Ground state of 15 particles with the Yukawa repulsion exp(−r)/r on a ring torus

15 identical classical particles lie on the torus (ρ − 3)² + z² = 1 (ρ is the distance from the z axis). Each of the 105 pairs adds v = exp(−r)/r, with r the straight-line distance. Enclose the lowest energy E₀ over all configurations.

Bounds are rounded outwards (lower ones down, upper ones up). Gaps come from the printed bounds.

The tangent in r² at r = 5.86 gives v ≥ 0.0021554 − 4.8600×10⁻⁵r² (rounded outwards). All points lie in a ball of squared radius 16, so Σ_pairs r² ≤ 3600, and E₀ ≥ 0.05. A regular 15-gon at ρ = 4 has the distances 1.663, 3.254, 4.702, 5.945, 6.928, 7.608, 7.956. Unrounded, they give v = 0.11394, 0.011870, 0.0019298, 0.00044044, 0.00014142, 6.5222×10⁻⁵, 4.4053×10⁻⁵, so E₀ ≤ 1.927.

The best of 600 numerical descents (point group C2), with its particles grouped by place on the meridian, and with distances and energies from the unrounded positions:
particles | ρ | z | azimuths φ (°) | nearest r | Σv within
7 | 2.79 to 3.75 | 0.66 to 0.99 | 0 70 124 172 219 270 316 | 2.13 to 2.31 | 0.1453
1 | 4 | 0 | 28 | 2.236 | 0
7 | 2.79 to 3.75 | −0.99 to −0.66 | 56 100 146 197 244 292 346 | 2.13 to 2.31 | 0.1453
Pairs between rows add 0.0707 (1 with 2), 0.6332 (1 with 3), 0.0707 (2 with 3). The total, verified and rounded up, gives E₀ ≤ 1.066.

Let K(x, x′) = Σ_m K_m(s, s′) cos m(φ − φ′), s being the place on the meridian. If each K_m is a positive semidefinite form in a few functions of s, then Σ_ij K, with i = j included, is a sum of squares. Subtracting it and sharing the one-body terms among the pairs gives E₀ ≥ 105 min [v − 2K(x, x′) + W(x) + W(x′)] with W = −K(x, x)/14. With functions adapted to the trial configuration above, a semidefinite program picks K at sampled positions, and the minimum is then bounded rigorously on small cells that cover all positions. Its dual, the relaxed optimum, is a pair distribution that no configuration need have. The table gives its (uncertified) particle count and mean z in zones cut midway between the rows above, omitting zones with under 0.01 and merging neighbours whose means nearly coincide. Gaps are relative to 15a|v′(a)| = 2.26, with a = 2.26 the median nearest distance.
functions for m = 0, 1, … | relaxed optimum | lower bound | gap | seconds
3 1 1 1 | 7.45 at 0.71, 0.11 at ≈0, 7.44 at −0.72 | 0.455 | 27% | 4.5
4 3 2 1 1 | 3.12 at 0.87, 8.46 at 0.02, 3.42 at −0.87 | 0.748 | 14% | 4.1
6 5 3 3 2 2 1 | 6.15 at 0.79, 2.4 at 0.05, 6.45 at −0.78 | 1.000 | 2.9% | 5.0
8 7 5 5 5 3 3 2 2 1 | 7.44 at 0.9, 0.12 at ≈0, 7.44 at −0.9 | 1.052 | 0.62% | 7.2
10 9 9 7 7 7 5 5 4 3 3 2 1 1 | 7.5 at 0.9, 7.5 at −0.9 | 1.053 | 0.58% | 13

Of the best kernel's gap of 0.013 (with shares from unrounded values), 17% is the trial's Σ_ij K, led by m = 6 (4%). Passing from sampled positions to whole cells loses 5%, and the rest is pairs above the minimum.

In all, 1.053 ≤ E₀ ≤ 1.066, a gap of 0.58% against the tangent's 45%.